Zero-point isotope shift between ¹¹⁵In²⁸Si and ¹¹⁵In²⁹Si

The ⁴Σ⁻ state of ¹¹⁵In²⁸Si, not rotating and with electron spin ignored, is modelled in cm⁻¹ on the whole line by

H = −1.07894 d²/dx² + V, V = 16500y² + 100y³ + 1600y⁴ − 800y⁵, y = 1 − e⁻ˣ < 1.

Here x = 1.2(r − 2.608) for a bond length r in Å, and the reduced mass 22.4989 u gives the kinetic coefficient K = 1.07894. V was fitted to CCSD(T)/def2-TZVPP energies from 2.36 to 3.07 Å (rms error 1 cm⁻¹ about its unrounded minimum) and made to keep a single well outside that range; the rounded numbers define H.

For ¹¹⁵In²⁹Si (reduced mass 23.1408 u) V is the same and K = 1.04901. With E(K) the lowest eigenvalue, bound Δ = E(1.07894) − E(1.04901), and the rms spread of r in ¹¹⁵In²⁸Si. All claims are about this model, not about experiment.

Bounds, including derived ones and any figure marked "at least", are rounded outwards (lower ones down, upper ones up). Percentages of Δ come from the printed bounds, and ⟨V⟩ is the printed upper bound less the kinetic energy.

Sturm's theorem gives V ≥ 16510(y + 1×10⁻⁵)² − 0.022, a Morse curve, so at each K used below

E(K) ≥ 1.00001√(16510K) − K/4 − 0.022.

This is 133.1760 for ¹¹⁵In²⁸Si and 131.3193 for ¹¹⁵In²⁹Si. The state exp(−px − be⁻ˣ) has kinetic energy Kp/2. For ¹¹⁵In²⁸Si, p = 123.3 and b = 123.8 give 66.5166510 and ⟨V⟩ ≈ 66.7197202, so E ≤ 133.2363712, with energy variance 0.02044. For ¹¹⁵In²⁹Si, p = 125.1 and b = 125.6 give 65.6155755 and ⟨V⟩ ≈ 65.7624154, so E ≤ 131.3779909, with energy variance 0.02272. From V ≥ 16500y² − 1, the next levels are at least 396.8 and 391.3. Temple's inequality subtracts 0.02044/263.56 and 0.02272/259.92, leaving the lower bounds 133.2362936 and 131.3779034.

Subtracting gives 1.79 ≤ Δ ≤ 1.92 with the Morse bound. But H is linear in K, so E(K) is concave, and the slope Δ/0.02993 lies between those of chords reaching a distance h further out on either side, to fictitious masses. Errors in E are then multiplied by 0.02993/h, while curvature costs more as h grows. With h = 0.04, the Morse formula gives E(1.11894) ≥ 135.6176 and E(1.00901) ≥ 128.7958, so

(135.6176 − 133.2363712)/0.04 ≤ Δ/0.02993 ≤ (131.3779909 − 128.7958)/0.04, or 1.78 ≤ Δ ≤ 1.94.

The table repeats this with three grades of bound on E, each also calculated at the fictitious masses. The last multiplies the trial state by a sextic in y (7 ms per mass), which gives [133.2363441, 133.2363442] and [131.3779599, 131.3779600] for the two real ones.

Δ from | Morse | Temple | Temple, 7 functions
subtraction | [1.79, 1.92] | [1.85830, 1.85847] | [1.8583841, 1.8583843]
h = 0.5 | [1.66, 2.18] | [1.66, 2.18] | [1.66, 2.18]
h = 0.2 | [1.75, 1.98] | [1.76, 1.98] | [1.76, 1.98]
h = 0.04 | [1.78, 1.94] | [1.828, 1.890] | [1.828, 1.890]
h = 0.01 | [1.65, 2.06] | [1.840, 1.877] | [1.841, 1.877]
h = 0.002 | [0.9, 2.8] | [1.843, 1.874] | [1.844, 1.873]

With the Morse bound, subtraction (7.0% of Δ) beats the best chords (8.6%, at h = 0.04). With Temple's, subtraction (0.0091% of Δ) beats the best chords (1.7%, at h = 0.002). With 7 functions, subtraction (1.1×10⁻⁵% of Δ) beats the best chords (1.6%, at h = 0.002). The table's best ends give 1.8583841 ≤ Δ ≤ 1.8583843 cm⁻¹. The harmonic rule √16500·(√1.07894 − √1.04901) = 1.86365 is too high by at least 0.0052; less the Morse term 0.02993/4 it is 1.85617, too low by at least 0.0022.

The slope dE/dK is ⟨−d²/dx²⟩. Chords to K = 1.07894 ± 0.001, with 11 functions, put it between 61.641 and 61.671, so Heisenberg's inequality gives Var x ≥ 1/(4·61.671). In the other direction, the sum rule Σₙ(Eₙ − E₀)|x₀ₙ|² = 1.07894 gives Var x ≤ 1.07894/(E₁ − E₀). From V ≥ 16600y² − 3, E₂ ≥ 659, and Lehmann's method with 10 functions proves E₁ − E₀ ≥ 265.022. Dividing by the scale 1.2 Å⁻¹, the rms spread of r in ¹¹⁵In²⁸Si lies in [5.305, 5.318] pm. A grid solution has 5.312 pm, with 0.40% of the sum rule beyond n = 1 (both uncertified). The harmonic value 5.29886 pm is too low by at least 0.0061 pm.

Gaps and ratios use the printed bounds unless stated. Intermediate decimals and uncertified values are each rounded from full precision, but the Morse term is subtracted from the harmonic rule as printed.